6 to 56 fermions held together by springs and Coulomb repulsion in two dimensions

N identical fermions move in the two-dimensional continuum at zero total momentum, with H = Σpᵢ²/2m + Σv(rᵢⱼ) over all pairs and v(r) = r² + 3/r. Units are ħ = m = 1. They have four spin states. Bound the bottom E of the spectrum when these hold 2 + 2 + 1 + 1, 5 + 5 + 5 + 4, 10 + 10 + 10 + 9 or 14 + 14 + 14 + 14 particles.

Bounds are rounded outwards (lower ones down, upper ones up). Gaps come from the printed numbers.

Pairs. At zero total momentum H is the sum over pairs of ap² + v with a = 2/N (Hall–Post), so an even pair is above that operator's lowest even level, and an odd pair above its lowest odd one. Even pairs outnumber odd ones by at most Σ(column − row) over the Young diagram whose columns are the spin populations.
Stars. H is also half the sum, over each choice of a central particle, of the others moving independently around it in ap² + v with a = 1/(N − 1) (Lévy-Leblond). They must fill its levels by Pauli's rule. Let Fₙ be the sum of the lowest n states; labels such as 1p count the levels within a partial wave. A spin state with n particles then contributes [(N − n)Fₙ + nFₙ₋₁]/2.
Upper bounds come from determinants of oscillator orbitals, the lowest being exp(−r²/2s), filled in the order x, y, xx, xy, …. With Q quanta, their internal kinetic energy is (Q + (N − 1))/2s, and their potential energy is a sum of Talmi integrals Iₖ, the means of v in the densities r²ᵏ exp(−r²/2s). As v is convex in r², any tangent α + λr² lies below it, and that solvable problem bounds E from the same side (envelope theory).

N = 2 + 2 + 1 + 1. At a = 1/3 the even and odd levels are at least 4.913 and 5.189. The diagram gives 5, so at least 5 of the 15 pairs are odd, and E ≥ 10 × 4.913 + 5 × 5.189 ≥ 75.07. At a = 1/5 the lowest states are at or above 4.695 (1s) and 4.859 (1p ×2), so E ≥ 4 F₂ + 7 F₁ = 4 × 9.554 + 7 × 4.695 ≥ 71.08. The determinant has Q = 2 and ⟨H⟩ = 3.5/s + (39/4)I₀ + (9/2)I₁ + (3/4)I₂. At s = 0.747, I₀, I₁, … ≈ 5.844, 5.163, 6.113, so ⟨H⟩ ≈ 4.69 + 84.80 and E ≤ 89.49. The tangent at r = 1.26 has α ≈ 3.571 and λ ≈ 0.2501, so E ≥ 15α + 7√(12λ) ≥ 65.69.

N = 5 + 5 + 5 + 4. At a = 2/19 the even and odd levels are at least 4.488 and 4.573. The diagram gives −9, so at least 90 of the 171 pairs are odd, and E ≥ 81 × 4.488 + 90 × 4.573 ≥ 775.0. At a = 1/18 the lowest states are at or above 4.336 (1s), 4.381 (1p ×2) and 4.508 (1d ×2), so E ≥ 21 F₅ + 15 F₄ + 2 F₃ = 21 × 22.114 + 15 × 17.606 + 2 × 13.098 ≥ 754.6. The determinant has Q = 22 and ⟨H⟩ = 20/s + (117/2)I₀ + (131/2)I₁ + (53/4)I₂ + 18I₃ + (63/4)I₄. At s = 0.45, I₀, I₁, … ≈ 6.5050, 4.6025, 4.8019, 5.3516, 6.0326, so ⟨H⟩ ≈ 44.44 + 936.97 and E ≤ 981.5. The tangent at r = 1.24 has α ≈ 3.629 and λ ≈ 0.2133, so E ≥ 171α + 40√(38λ) ≥ 734.4.

N = 10 + 10 + 10 + 9. At a = 2/39 the even and odd levels are at least 4.320 and 4.361. The diagram gives −114, so on average at least 427.5 of the 741 pairs are odd, and E ≥ 313.5 × 4.320 + 427.5 × 4.361 ≥ 3218. At a = 1/38 the lowest states are at or above 4.210 (1s), 4.231 (1p ×2), 4.292 (1d ×2), 4.390 (1f ×2), 4.519 (1g ×2) and 4.675 (1h ×2), so E ≥ 43.5 F₁₀ + 30 F₉ + 4.5 F₈ = 43.5 × 43.749 + 30 × 39.074 + 4.5 × 34.555 ≥ 3230. The determinant has Q = 77 and ⟨H⟩ = 57.5/s + ⟨V⟩. At s = 0.326, ⟨H⟩ ≈ 176.4 + 4033.7 and E ≤ 4211. The tangent at r = 1.23 has α ≈ 3.659 and λ ≈ 0.1939, so E ≥ 741α + 115√(78λ) ≥ 3158.

N = 14 + 14 + 14 + 14. At a = 1/28 the even and odd levels are at least 4.256 and 4.285. The diagram gives −280, so at least 910 of the 1540 pairs are odd, and E ≥ 630 × 4.256 + 910 × 4.285 ≥ 6580. At a = 1/55 the lowest states are at or above 4.163 (1s), 4.178 (1p ×2), 4.220 (1d ×2), 4.288 (1f ×2), 4.380 (1g ×2), 4.493 (1h ×2), 4.623 (1i ×2) and 4.635 (2s), so E ≥ 84 F₁₄ + 28 F₁₃ = 84 × 61.162 + 28 × 56.527 ≥ 6720. The determinant has Q = 144 and ⟨H⟩ = 99.5/s + ⟨V⟩. At s = 0.273, ⟨H⟩ ≈ 364.5 + 8400.8 and E ≤ 8766. The tangent at r = 1.23 has α ≈ 3.6585 and λ ≈ 0.19392, so E ≥ 1540α + 199√(112λ) ≥ 6561.

Summary. The first bound puts every pair in the even level. The gap is between the best lower bound and the upper one, relative to the trial state's kinetic energy.
N | no Pauli rule | parity | stars | envelope | upper bound | gap
2 + 2 + 1 + 1 | 73.69 | 75.07 | 71.08 | 65.69 | 89.49 | 307% (parity)
5 + 5 + 5 + 4 | 767.4 | 775.0 | 754.6 | 734.4 | 981.5 | 465% (parity)
10 + 10 + 10 + 9 | 3201 | 3218 | 3230 | 3158 | 4211 | 556% (stars)
14 + 14 + 14 + 14 | 6554 | 6580 | 6720 | 6561 | 8766 | 561% (stars)